A one-dimensional cluster A₂BC with contact forces

The real line holds two bosons A of mass 9, one particle B of mass 2 and one particle C of mass 2. H = Σpᵢ²/2mᵢ + Σgᵢⱼδ(xᵢ − xⱼ) over six pairs (ħ = 1), where g(AA) = 0, g(AB) = −1, g(AC) = −4 and g(BC) = −1. Is A₂BC stable, and where is the bottom E of its spectrum?

Decimal bounds, including those on the margin of stability, are rounded outwards (lower ones down, upper ones up). Percentages come from the printed bounds.

A pair of reduced mass μ has the cusp exp(−κ|x|), with κ = −μg: κ(AA) = 0 × 9/2 = 0, κ(AB) = 1 × 18/11 = 18/11, κ(AC) = 4 × 18/11 = 72/11 and κ(BC) = 1 × 1 = 1. So AB is bound at −½ × 18/11 × 1 = −9/11, AC is bound at −½ × 72/11 × 4 = −144/11 and BC is bound at −½ × 1 × 1 = −1/2.

Hall–Post: the internal kinetic energy is the sum of the pairs' relative ones with weights (mᵢ + mⱼ)/22, and each weight divides that pair's energy. That gives E ≥ −2 × (9/11)/(1/2) − 2 × (144/11)/(1/2) − (1/2)/(2/11) = −2569/44 ≥ −58.3864.

Barta: E is at least the least Hψ/ψ of any positive ψ. The product ψ of the six cusps cancels every δ, and decays in each gap at the rate a = Σκ of the pairs spanning it. With vᵢ = −∂ᵢ ln ψ/mᵢ, the six orderings up to reflection have
ordering | a | v | Hψ/ψ = −Σ½mv² | probability
AABC | 90/11, 180/11, 155/11 | −10/11, −10/11, 25/22, 155/22 | −450/121 − 450/121 − 625/484 − 24025/484 = −14125/242 | 0.0542
AACB | 90/11, 180/11, 47/11 | −10/11, −10/11, 133/22, 47/22 | −450/121 − 450/121 − 17689/484 − 2209/484 = −11749/242 | 0.1788
ABAC | 90/11, 101/11, 155/11 | −10/11, −1/2, −6/11, 155/22 | −450/121 − 1/4 − 162/121 − 24025/484 = −13297/242 | 0.0967
ABCA | 90/11, 101/11, 90/11 | −10/11, −1/2, 1/2, 10/11 | −450/121 − 1/4 − 1/4 − 450/121 = −1921/242 | 0.1665
ACAB | 90/11, 101/11, 47/11 | −10/11, −1/2, 6/11, 47/22 | −450/121 − 1/4 − 162/121 − 2209/484 = −2389/242 | 0.3187
BAAC | 47/11, 101/11, 155/11 | −47/22, −6/11, −6/11, 155/22 | −2209/484 − 162/121 − 162/121 − 24025/484 = −13765/242 | 0.1851
The least value, in AABC, proves E ≥ −14125/242 ≥ −58.3678. The probabilities go as 1/Πa, and averaging with their unrounded values gives E ≤ −32.1539.

The v need not be a gradient. Squaring ∂ᵢ + mᵢvᵢ proves E ≥ −max Σ½mv² whenever the separation speeds of two neighbours, before and after their exchange, add up to at least −2g: 0 for AA, 2 for AB, 8 for AC and 2 for BC. The optimum rounds to this, with v reversed and negated in mirror images.
ordering | v | Σ½mv²
AABC | −0.72, −0.72, 0.73, 5.79 | 38.7226
AACB | −0.83, −0.83, 5.26, 2.2 | 38.7077
ABAC | −1.16, −0.53, 0.02, 5.7 | 38.8279
ABCA | −1.89, −1.14, −0.14, 2.18 | 38.77945
ACAB | −2.1, −0.35, 1.56, 2.81 | 38.8148
BAAC | −1.81, −0.44, −0.44, 5.81 | 38.7746
In BAAC, for instance, BA has 1.37 + 0.63 = 2 with ABAC, AA has 2 × 0 = 0 and AC has 6.25 + 1.75 = 8 with BACA. Hence E ≥ −38.8279.

For an upper bound, let the rate in a gap depend freely on the two groups that it separates: a = 12.1 for A–ABC, 4.6 for B–A₂C, 12.3 for C–A₂B, 15.5 for A₂–BC and 12.7 for AB–AC.
ordering | probability | v | Σ½mv² | contacts Σga
AABC | 0.0793 | −121/90, −17/45, 1.6, 6.15 | 49.16 | −15.5 − 12.3 = −27.8
AACB | 0.2121 | −121/90, −17/45, 5.45, 2.3 | 43.77 | −62 − 4.6 = −66.6
ABAC | 0.0968 | −121/90, −0.3, 2/45, 6.15 | 46.06 | −12.1 − 12.7 − 49.2 = −74
ABCA | 0.0984 | −121/90, −0.3, 0.3, 121/90 | 16.45 | −12.1 − 12.7 − 48.4 = −73.2
ACAB | 0.2588 | −121/90, −0.3, 0.9, 2.3 | 17.16 | −48.4 − 50.8 − 4.6 = −103.8
BAAC | 0.2546 | −2.3, −0.9, 2/45, 6.15 | 46.77 | −4.6 − 49.2 = −53.8
The unrounded entries give E ≤ −35.6522, and sums of 3, 8 and 24 such functions, with identical particles told apart and then symmetrized, give −36.0599, −36.3831 and −36.5000 (1.3 s).

Against E ≤ −36.5000, relative gaps are 60% for Hall–Post, 60% for Barta and 6.2% for the unrounded v, whose bound is −38.7667 (20 ms). Uncertified, the optimum's multipliers (and the trial state) give probability 0.305 (0.265) to BAAC, 0.187 (0.244) to ACAB and 0.246 (0.222) to AACB, the trial state's three likeliest orderings, while ⟨δ⟩ is 4.77 (6.26) for AA, 3.38 (3.54) for AB, 8.43 (7.83) for AC and 3.36 (3.25) for BC.

The same bound on the fragments gives thresholds of at least −33.2477 for B + A₂C, at least −15.8115 for A + ABC, −153/11 for AB + AC, at least −2.0780 for C + A₂B and −1/2 for A₂ + BC. So A₂BC is stable, by at least 3.2523, or about 8.9% of |E|.